Lattice gas on the breathing pyrochlore lattice, with a hard core, V₄, V₄′ and V₅

The infinite breathing pyrochlore lattice has sites (0,0,0), (2,2,0), (2,0,2), (0,2,2), repeated with periods (5,5,0), (5,0,5) and (0,5,5), with metric R² = x² + y² + z². Each site has an occupation n = 0 or 1, and H = Σ V nᵢnⱼ, counting each pair once, with couplings labelled by symmetry class. No two particles may form a pair of class 1, 2 or 3.

class | R² | example | pairs per site
1 | 8 | (0,0,0) to (2,2,0) | 3/2
2 | 18 | (−3,−3,0) to (0,0,0) | 3/2
3 | 38 | (0,0,0) to (5,−3,2) | 6
4 | 50 | (0,0,0) to (−5,5,0) | 3
4′ | 50 | (0,0,0) to (5,5,0) | 3
5 | 58 | (7,−3,0) to (0,0,0) | 3

Bound the least energy per site E₀ at each density θ from 0 to close packing, for (V₄, V₄′, V₅) = (12, −8, 1), (4, −1, 4), (−4, 2, 3) and (2, 1, 2).

With spatial averages θ = ⟨n⟩ and P = ⟨nᵢnⱼ⟩, the energy per site is E = 3V₄P₄ + 3V₄′P₄′ + 3V₅P₅. An inequality that holds in every state of a small cluster can be averaged over all the cluster's symmetry images. That makes it a linear constraint on these moments in any configuration, periodic or not. Below, a, b, c, … are the values on a cluster's sites, in order, and brackets give the classes of their pairs. Coexisting domains of two structures attain the chord between their points (θ, E). Kanamori's method proves a chord to be E₀ by writing E minus the chord as a sum of nonnegative terms.

For (12, −8, 1), E = 36P₄ − 24P₄′ + 3P₅. A search of periodic cells suggests these structures, with moments (θ, P₄, P₄′, P₅):
I: the empty lattice; (0, 0, 0, 0); E = 0
II: particles only where 2x + z ≡ 1 mod 15 (12-site cell, space group Cm); (1/12, 0, 1/36, 0); E = −2/3
III: particles only at (0,2,−8), (0,0,0), (−8,2,0), (5,5,0), (−3,7,0), (2,−5,7), (−3,0,7), (0,7,7), with periods (10,10,0), (10,−10,0), (5,0,15) (48-site cell, space group C2); (1/6, 0, 1/18, 1/12); E = −13/12
IV: particles only where x + y ≡ 0 mod 5 (4-site cell, space group R3m); (1/4, 1/4, 1/4, 0); E = 3

On the regular tetrahedron a (0,0,0), b (−5,5,0), c (−5,0,5), d (0,5,5) [ab, ac, bc in class 4; ad, bd, cd in 4′], the integer N = a+b+c−d has ⟨N⟩ = 2θ and ⟨N²⟩ = 4θ + 6P₄ − 6P₄′, so N(N−1) ≥ 0 gives L₁ = θ + 3P₄ − 3P₄′ ≥ 0.
Chord I–II is exact, as E + 8θ = 8L₁ + 12P₄ + 3P₅ ≥ 0.
On the 12-site cluster a (2,−3,−5), b (5,0,−5), c (2,−5,−3), d (0,−3,−3), e (7,0,−3), f (5,2,−3), g (5,−5,0), k (7,−3,0), l (0,0,0), m (2,2,0), o (5,−3,2), p (2,0,2) [42 pairs excluded; ak, am, bg, bl, ce, cp, df, do, ep, fo, gl, km in 4; ao, ap, bo, bp, cf, cm, de, dk, el, fg, gm, kl in 5], N = a+b+c+d+e+f+g+k+l+m+o+p has ⟨N⟩ = 12θ and ⟨N²⟩ = 12θ + 24P₄ + 24P₅, so (N−1)(N−2) ≥ 0 gives L₂ = 1 − 12θ + 12P₄ + 12P₅ ≥ 0.
Chord II–III is exact, as E − (−5θ − 1/4) = 8L₁ + (1/4)L₂ + 9P₄ ≥ 0.
On the tetrahedron a (0,−3,−3), b (7,−3,0), c (0,0,0), d (2,2,0) [ac, ad, cd excluded; bd in 4; ab, bc in 5], N = a−b+c+d has ⟨N⟩ = 2θ and ⟨N²⟩ = 4θ − 2P₄ − 4P₅, so N(N−1) ≥ 0 gives L₃ = θ − P₄ − 2P₅ ≥ 0.
On a (2,−5,−3), b (0,−3,−3), c (5,−5,0), d (7,−3,0), e (0,0,0), f (2,2,0), g (5,−3,2), k (2,0,2) [ab, ac, ad, ae, ag, bc, be, bf, bk, cd, cg, ck, dg, dk, ef, eg, ek, fg, fk, gk excluded; ak, bg, ce, df in 4; af, bd, cf, de in 5], N = a+b+c+d+e+f+g+k has ⟨N⟩ = 8θ and ⟨N²⟩ = 8θ + 8P₄ + 8P₅, so (N−1)(N−2) ≥ 0 gives L₄ = 1 − 8θ + 4P₄ + 4P₅ ≥ 0.
On the tetrahedron a (7,−3,0), b (0,0,0), c (0,2,2), d (2,−3,5) [bc, bd, cd excluded; ad in 4′; ab in 5; ac in a further class 7, with R² = 78], N = b+c+d−a has ⟨N⟩ = 2θ and ⟨N²⟩ = 4θ − 2P₄′ − 2P₅ − 2P₇, so N(N−1) ≥ 0 gives θ − P₄′ − P₅ − P₇ ≥ 0. On the tetrahedron a (0,−5,−5), b (7,0,−3), c (7,−3,0), d (0,0,0) [bc excluded; ad in 4′; bd, cd in 5; ab, ac in 7], N = a+b+c−d has ⟨N⟩ = 2θ and ⟨N²⟩ = 4θ − 2P₄′ − 4P₅ + 4P₇, so N(N−1) ≥ 0 gives θ − P₄′ − 2P₅ + 2P₇ ≥ 0. Adding these two with weights 2 and 1 cancels P₇ and leaves L₅ = 3θ − 3P₄′ − 4P₅ ≥ 0.
Chord III–IV is exact, as E − (49θ − 37/4) = L₃ + (37/4)L₄ + 8L₅ ≥ 0.
Also 1/4 − θ = L₃ + (1/4)L₄ + P₅, so IV is close-packed.

So at chemical potential μ the ground state has θ = 1/12 for −8 < μ < −5 and θ = 1/6 for −5 < μ < 49. A linear program at fixed θ also bounds E₀, starting from the range that the one-site moment leaves each term alone (Fréchet's inequalities). The table gives its bound at the θ of II, III and IV as larger clusters are admitted, and the worst gap there, relative to |E| = 3 of IV.

θ | 1/12 | 1/6 | 1/4 | gap
each term alone (Fréchet) | −2 | −4 | −6 | 300%
plus L on ≤ 4 sites | −2/3 | −4/3 | −2 | 167%
plus L on ≤ 8 sites | −2/3 | −13/12 | 3 | 0
plus L on ≤ 12 sites | −2/3 | −13/12 | 3 | 0

For (4, −1, 4), E = 12P₄ − 3P₄′ + 12P₅. The candidates are:
I: θ = 0, E = 0
II: θ = 1/12, E = −1/12
V: particles only where x − 3y − z ≡ 2 mod 20 (8-site cell, space group Cm); (1/8, 1/24, 1/12, 0); E = 1/4
VI: particles only at (0,0,0), (5,5,0), (−8,0,2), (−13,5,2), with periods (5,0,5), (0,10,0), (15,0,−15) (24-site cell, space group Pnn2); (1/6, 1/18, 1/9, 1/36); E = 2/3
IV: θ = 1/4, E = 9/4

Chord I–II is exact, as E + θ = L₁ + 9P₄ + 12P₅ ≥ 0.
Chord II–V is exact, as E − (8θ − 3/4) = L₁ + (3/4)L₂ + 3P₅ ≥ 0.
On a (2,−3,−5), b (5,0,−5), c (2,−5,−3), d (0,−3,−3), e (7,0,−3), f (5,2,−3), g (5,−5,0), k (7,−3,0), l (0,0,0), m (2,2,0), o (5,−3,2), p (2,0,2), r (0,2,2), add these lines, whose means follow the arrows:
  2r − (a + b + c + d + e + f + g + k + l + m + o + p) → −10θ
  ak + am + bg + bl + ce + cp + df + do + ep + fo + gl + km → 12P₄
  −(dr + fr + or) → −3P₄′
  ao + ap + bo + bp + cf + cm + de + dk + el + fg + gm + kl → 12P₅
Over 64 allowed states the least sum is −1, so L₆ = 1 − 10θ + 12P₄ − 3P₄′ + 12P₅ ≥ 0.
Chord V–VI is exact, as E − (10θ − 1) = L₆ ≥ 0.
On a (0,−5,−5), b (5,0,−5), c (7,0,−3), d (5,2,−3), e (5,−5,0), f (7,−3,0), g (0,0,0), k (2,2,0), l (5,−3,2), m (2,0,2), add:
  2a − (b + c + d + e + f + g + k + l + m) → −7θ
  be + bg + cm + dl + eg + fk → 6P₄
  −(ab + ae + ag) → −3P₄′
  bl + bm + cg + de + ek + fg → 6P₅
Over 46 allowed states the least sum is −1, so L₇ = 1 − 7θ + 6P₄ − 3P₄′ + 6P₅ ≥ 0.
Chord VI–IV is exact, as E − (19θ − 5/2) = (3/2)L₄ + L₇ ≥ 0.
So θ = 1/12 for −1 < μ < 8, θ = 1/8 for 8 < μ < 10 and θ = 1/6 for 10 < μ < 19. At θ = 1/4 the linear program's bound, with Fréchet's inequalities always kept, drops from 9/4 to 7/4 without L₄. No other single L matters there.

For (−4, 2, 3), E = −12P₄ + 6P₄′ + 9P₅. The candidates are:
I: θ = 0, E = 0
VII: particles only where x + y − z ≡ 4 mod 20 (8-site cell, space group R3m); (1/8, 1/8, 0, 0); E = −3/2
IV: θ = 1/4, E = −3/2

Chord I–VII is exact, as E + 12θ = 12L₃ + 6P₄′ + 33P₅ ≥ 0.
On a (−5,0,−5), b (−3,2,−5), c (0,−3,−3), d (−3,0,−3), e (−5,2,−3), f (−5,−5,0), g (−3,−3,0), k (0,0,0), l (2,2,0), m (−3,−5,2), o (−5,−3,2), p (2,0,2), r (0,2,2), add:
  −6(c + d + g + k) → −24θ
  −2(eo + er + or) − 6(af + bl + mp) → −24P₄
  3(ak + bg + dm + dp + fk + gl) + 2(ce + co + cr) → 24P₄′
  −3(ao + br + ef + el + mr + op) → −18P₅
Over 84 allowed states the least sum is −6, so L₈ = 1 − 4θ − 4P₄ + 4P₄′ − 3P₅ ≥ 0.
Chord VII–IV is exact, as E + 3/2 = 6L₃ + (3/2)L₈ + (51/2)P₅ ≥ 0.
So θ = 1/8 for −12 < μ < 0.

For (2, 1, 2), E = 6P₄ + 3P₄′ + 6P₅. The candidates are:
I: θ = 0, E = 0
VIII: particles only at (0,2,−8), (0,0,0), with periods (10,0,0), (0,10,0), (5,0,15) (24-site cell, space group C2); (1/12, 0, 0, 0); E = 0
IX: particles only where x − z ≡ 2, 13 mod 20 (16-site cell, space group Pmn2₁); (1/8, 1/24, 0, 0); E = 1/4
X: particles only at (2,7,−5), (−8,0,2), (0,2,2), (2,2,10), with periods (5,−5,0), (10,10,0), (5,0,15) (24-site cell, space group Cc); (1/6, 1/36, 1/18, 1/18); E = 2/3
IV: θ = 1/4, E = 9/4

Chord I–VIII is exact, as E = 6P₄ + 3P₄′ + 6P₅ ≥ 0.
Chord VIII–IX is exact, as E − (6θ − 1/2) = (1/2)L₂ + 3P₄′ ≥ 0.
On a (0,−5,−5), b (2,−3,−5), c (5,0,−5), d (5,−8,−3), e (2,−5,−3), f (0,−3,−3), g (−3,0,−3), k (7,0,−3), l (5,2,−3), m (2,−8,0), o (5,−5,0), p (−3,−3,0), r (7,−3,0), s (0,0,0), t (2,2,0), u (7,−5,2), v (5,−3,2), w (2,0,2), β (0,2,2), γ (2,−3,5), ζ (5,0,5), add:
  −2(a + u + β) − 3(d + g + m + p + γ + ζ) − 6(b + e + f + o + r + s + t + v + w) → −78θ
  3(br + bt + ew + fv + os + rt) → 18P₄
  3(bm + bp + df + dv + eg + gw + mr + oζ + pt + rγ + sζ + tγ) + ac + ao + as + eu + fβ + ku + lβ + uw + vβ → 45P₄′
  3(bv + bw + et + fr + ot + rs) → 18P₅
  ar + at + bu + bβ + rβ + tu − (ak + al + cu + cβ + kβ + lu) → 0, in class 7
Over 471 allowed states the least sum is −9, so L₉ = 3 − 26θ + 6P₄ + 15P₄′ + 6P₅ ≥ 0.
Chord IX–X is exact, as E − (10θ − 1) = (2/5)L₂ + (1/5)L₉ ≥ 0.
On a (0,−3,−3), b (−3,0,−3), c (−3,−3,0), d (0,0,0), e (2,2,0), f (2,0,2), g (0,2,2) [ab, ac, ad, ae, af, bc, bd, be, bg, cd, cf, cg, de, df, dg, ef, eg, fg excluded; ag, bf, ce in 4′], N = a+b+c+d+e+f+g has ⟨N⟩ = 7θ and ⟨N²⟩ = 7θ + 6P₄′, so (N−1)(N−2) ≥ 0 gives L₁₀ = 1 − 7θ + 3P₄′ ≥ 0.
Chord X–IV is exact, as E − (19θ − 5/2) = (3/2)L₄ + L₁₀ ≥ 0.
So θ = 1/12 for 0 < μ < 6, θ = 1/8 for 6 < μ < 10 and θ = 1/6 for 10 < μ < 19.

The searches whose results were kept took 0.6 s, with candidate clusters and inequalities already listed.